19 particles with the Coulomb repulsion 1/r in a periodic 2D cell

19 identical classical particles lie in a periodic cell of area 19, which is a square. They and their images interact by v(r) = 1/r, in a uniform neutralizing background. Enclose e₀, the least value of the energy per particle e.

Bounds, including those on the frustration, are rounded outwards (lower ones down, upper ones up) after allowing for numerical error, which can move even a round value. Gaps come from the printed bounds.

The edges are 4.359, 4.359, and the wave exp(2πik·x) with indices (n₁ n₂) has k² = q/19, where q = n₁² + n₂². Take Ewald's split v = s + w with s = erfc(√π r)/r, and let a hat denote the Fourier transform. Then e = b + ½ Σ s(r) + ½ Σ m ŵ(k). The first sum is over a particle's partners and images, averaged over particles, and the second over k ≠ 0, with m = |Σ exp(2πik·x)|²/361. The constant is b = [−ŝ(0) − w(0)]/2 = −2. Both sums are nonnegative, so e₀ ≥ −2.0001.

A Bravais lattice fits if its reciprocal basis has integer indices with determinant ±19. The best found are:
basis | q | first three r (partners) | ½ Σ s | ½ Σ m ŵ | e, at most
(1 4) (4 −3) | 17, 25 | 0.946 (2), 1.147 (2), 1.17 (2) | 0.0252 | 0.0252 | −1.9496
(3 2) (2 −5) | 13, 29 | 0.827 (2), 1.235 (2), 1.338 (2) | 0.04833 | 0.04833 | −1.9033
(1 3) (6 −1) | 10, 37 | 0.725 (2), 1.395 (2), 1.451 (2) | 0.096 | 0.096 | −1.808
(1 2) (8 −3) | 5, 73 | 0.513 (2), 1.026 (2), 1.539 (2) | 0.397 | 0.397 | −1.206
The best of 304 numerical descents is lower by 0.0028. A particle's nearest partners average 0.53 at 0.96, 0.21 at 0.97, 1.37 at 0.99–1.01, 0.63 at 1.03–1.04, 0.42 at 1.07 and 0.42 at 1.08–1.09, and its verified energy gives e₀ ≤ −1.9524.

Following Delsarte and Yudin, move a function g(x) = Σ g_k cos(2πk·x)/19 from the first sum to the second. Both stay nonnegative if g lies below s summed over images and g_k ≥ −ŵ(k), and the bound rises by [g₀ − g(0)]/2. Linear programs find g, and Taylor bounds on boxes prove the inequality. Gaps are relative to the 0.0476 between b and the upper bound. Unused waves have g_k = 0, so their ½ Σ m ŵ is dropped, which is listed for the best trial on the same scale. The relaxed (dual) optimum can give an unused wave an impossible m ≤ −0.002, and the first with k² < 5.5 is named.
q up to | waves | lower bound | gap | dropped | violated | seconds
5 | 20 | −1.9936 | 87% | 48% | m(2 2) = −0.71 | 0.08
10 | 36 | −1.9844 | 67% | 48% | m(3 2) = −0.28 | 0.1
20 | 68 | −1.9691 | 35% | 7.8% | m(5 2) = −0.15 | 0.2
41 | 136 | −1.9589 | 14% | under 0.1% | m(6 3) = −0.13 | 0.3
61 | 192 | −1.9585 | 13% | under 0.1% | m(8 1) = −0.028 | 0.3
90 | 292 | −1.9584 | 13% | under 0.1% | m(9 4) = −0.12 | 0.2
So −1.9584 ≤ e₀ ≤ −1.9524.

Some waves of the best certificate, with m averaged over those related by symmetry (uncertified; 0 means zero within the solvers' tolerance):
indices | number | q | k | ŵ | ŵ + g_k | m, relaxed | m, trial
(1 0) | 4 | 1 | 0.229 | 2.46 | 2.48 | 0 | 1×10⁻⁵
(1 1) | 4 | 2 | 0.324 | 1.28 | 1.28 | 0 | 6×10⁻⁵
(2 0) | 4 | 4 | 0.459 | 0.545 | 0.531 | 0 | 1×10⁻⁵
(2 1) | 8 | 5 | 0.513 | 0.387 | 0.364 | 0 | 0.00069
(2 2) | 4 | 8 | 0.649 | 0.160 | 0.127 | 0 | 6×10⁻⁶
(3 0) | 4 | 9 | 0.688 | 0.123 | 0.0921 | 0 | 2×10⁻⁵
(3 1) | 8 | 10 | 0.725 | 0.0951 | 0.0653 | 0 | 0.0001
(3 2) | 8 | 13 | 0.827 | 0.0461 | 0.0207 | 0 | 0.00061
(4 0) | 4 | 16 | 0.918 | 0.0234 | 0.0015 | 0 | 0.0018
(4 1) | 8 | 17 | 0.946 | 0.0188 | 0.0010 | 0 | 0.041
(3 3) | 4 | 18 | 0.973 | 0.0151 | 0 | 0.11 | 0.14
(4 2) | 8 | 20 | 1.026 | 0.00986 | 0 | 0.30 | 0.30
(4 3) | 8 | 25 | 1.147 | 0.00352 | 0 | 0.16 | 0.093
(5 0) | 4 | 25 | 1.147 | 0.00352 | 0 | 0.41 | 0.17
(5 1) | 8 | 26 | 1.170 | 0.00288 | 0 | 0.059 | 0.072
(5 2) | 8 | 29 | 1.235 | 0.00158 | 0.0013 | 0 | 0.041
(4 4) | 4 | 32 | 1.298 | 0.000880 | 0.0019 | 0 | 0.00045
Over all waves, and from unrounded values, the trial's ½ Σ (ŵ + g_k) m is 56% of the gap, with 17% from (2 1), and its pairs' s − g is the rest.

The infinite triangular crystal has e = −1.96052. This cell provably frustrates it, by between 0.0021 and 0.0082 per particle.